Diamagnetism and the Landau bound combined

(a) A particle in the plane has H = Π² + V, where Π = p − A and ħ = 2m = 1. The field curl A is B = 3r/4 + 4, and V = r⁶/2. Enclose its lowest energy E₀ over all angular momenta.
(b) As in (a), with V = 2r⁶.

Bounds are rounded outwards (lower ones down, upper ones up). Gaps and percentages come from the rounded numbers as printed.

(a) As [Π₁, Π₂] = iB, Π² − B is a square. By the diamagnetic inequality also Π² ≥ div W − W² for any radial field W, with div W = W′ + W/r. Mixing them in shares θ and 1 − θ gives H ≥ U = V + θB + (1 − θ)(div W − W²).

θ = 1 has U = r⁶/2 + 3r/4 + 4, and so E₀ ≥ 4.

θ = 0 with W = r³/2 + r has
  U = r⁶/2 + (−r⁶/4 − r⁴ + r² + 2) = r⁶/4 − r⁴ + r² + 2
  U − 2 = r⁶/4 − r⁴ + r² = (1/4)r²(r² − 2)² ≥ 0
so E₀ ≥ 2.

θ = 9/10 with W = 5r/2 + 1/4 has
  U = r⁶/2 + (9/10)(3r/4 + 4) + (1/10)(−25r²/4 − 5r/4 + 79/16 + 1/(4r)) = r⁶/2 − 5r²/8 + 11r/20 + 131/32 + 1/(40r)
  r(U − 17/4) = r⁷/2 − 5r³/8 + 11r²/20 − 5r/32 + 1/40 = (r − 2/3)²[(1521/10240)(r − 8/13)² + r⁵/2 + 2r⁴/3 + 2r³/3 + 4239r²/10240] + 13r⁴/432 + 199r³/17280 ≥ 0
so E₀ ≥ 17/4 = 4.25.

Upper bound. Take A azimuthal, of size r²/4 + 2r. Radial states see the potential r⁶/2 + r⁴/16 + r³ + 4r². The state ψ = e^(−a²r²/2) has ⟨rⁿ⁺²⟩/⟨rⁿ⟩ = (n + 2)/(2a²) and ⟨r⟩ = √π/(2a), and kinetic energy a². So ⟨H⟩ = a² + 3/a⁶ + 1/(8a⁴) + 3√π/(4a³) + 4/a², which has a minimum near a = 1.61, and a = 8/5 gives E₀ ≤ 64/25 + 46875/262144 + 625/32768 + 375√π/2048 + 25/16 < 4.645.

So 4.250 ≤ E₀ ≤ 4.645, a gap of 8.8% of ⟨Π²⟩ (4.47). Numerically (uncertified) E₀ ≈ 4.6289. On the same scale the lower bounds 4.000, 2.000 and 4.250 miss it by 14%, 59% and 8.5%, and the upper by 0.36%.

(b) θ = 1 has U = 2r⁶ + 3r/4 + 4, and so E₀ ≥ 4.

θ = 0 with W = 3r³/4 + 3r/2 has
  U = 2r⁶ + (−9r⁶/16 − 9r⁴/4 + 3r²/4 + 3) = 23r⁶/16 − 9r⁴/4 + 3r²/4 + 3
  U − 14/5 = 23r⁶/16 − 9r⁴/4 + 3r²/4 + 1/5 = (23/16)r²(r² − 1)² + (5/8)(r² − 11/20)² + 7/640 ≥ 0
so E₀ ≥ 14/5 = 2.8.

θ = 9/10 with W = 4r has
  U = 2r⁶ + (9/10)(3r/4 + 4) + (1/10)(8 − 16r²) = 2r⁶ − 8r²/5 + 27r/40 + 22/5
  U − 929/216 = 2r⁶ − 8r²/5 + 27r/40 + 107/1080 = (r − 2/3)²(2r⁴ + 8r³/3 + 8r²/3 + 64r/27 + 1309/12960) + (79/288)(r − 4/9)² ≥ 0
so E₀ ≥ 929/216 > 4.30.

Upper bound. Take A azimuthal, of size r²/4 + 2r. Radial states see the potential 2r⁶ + r⁴/16 + r³ + 4r². The state ψ = e^(−a²r²/2) has ⟨rⁿ⁺²⟩/⟨rⁿ⟩ = (n + 2)/(2a²) and ⟨r⟩ = √π/(2a), and kinetic energy a². So ⟨H⟩ = a² + 12/a⁶ + 1/(8a⁴) + 3√π/(4a³) + 4/a², which has a minimum near a = 1.74, and a = 7/4 gives E₀ ≤ 49/16 + 49152/117649 + 32/2401 + 48√π/343 + 64/49 < 5.05.

So 4.30 ≤ E₀ ≤ 5.05, a gap of 16% of ⟨Π²⟩ (4.60). Numerically (uncertified) E₀ ≈ 4.994. On the same scale the lower bounds 4.00, 2.80 and 4.30 miss it by 22%, 48% and 15%, and the upper by 1.2%.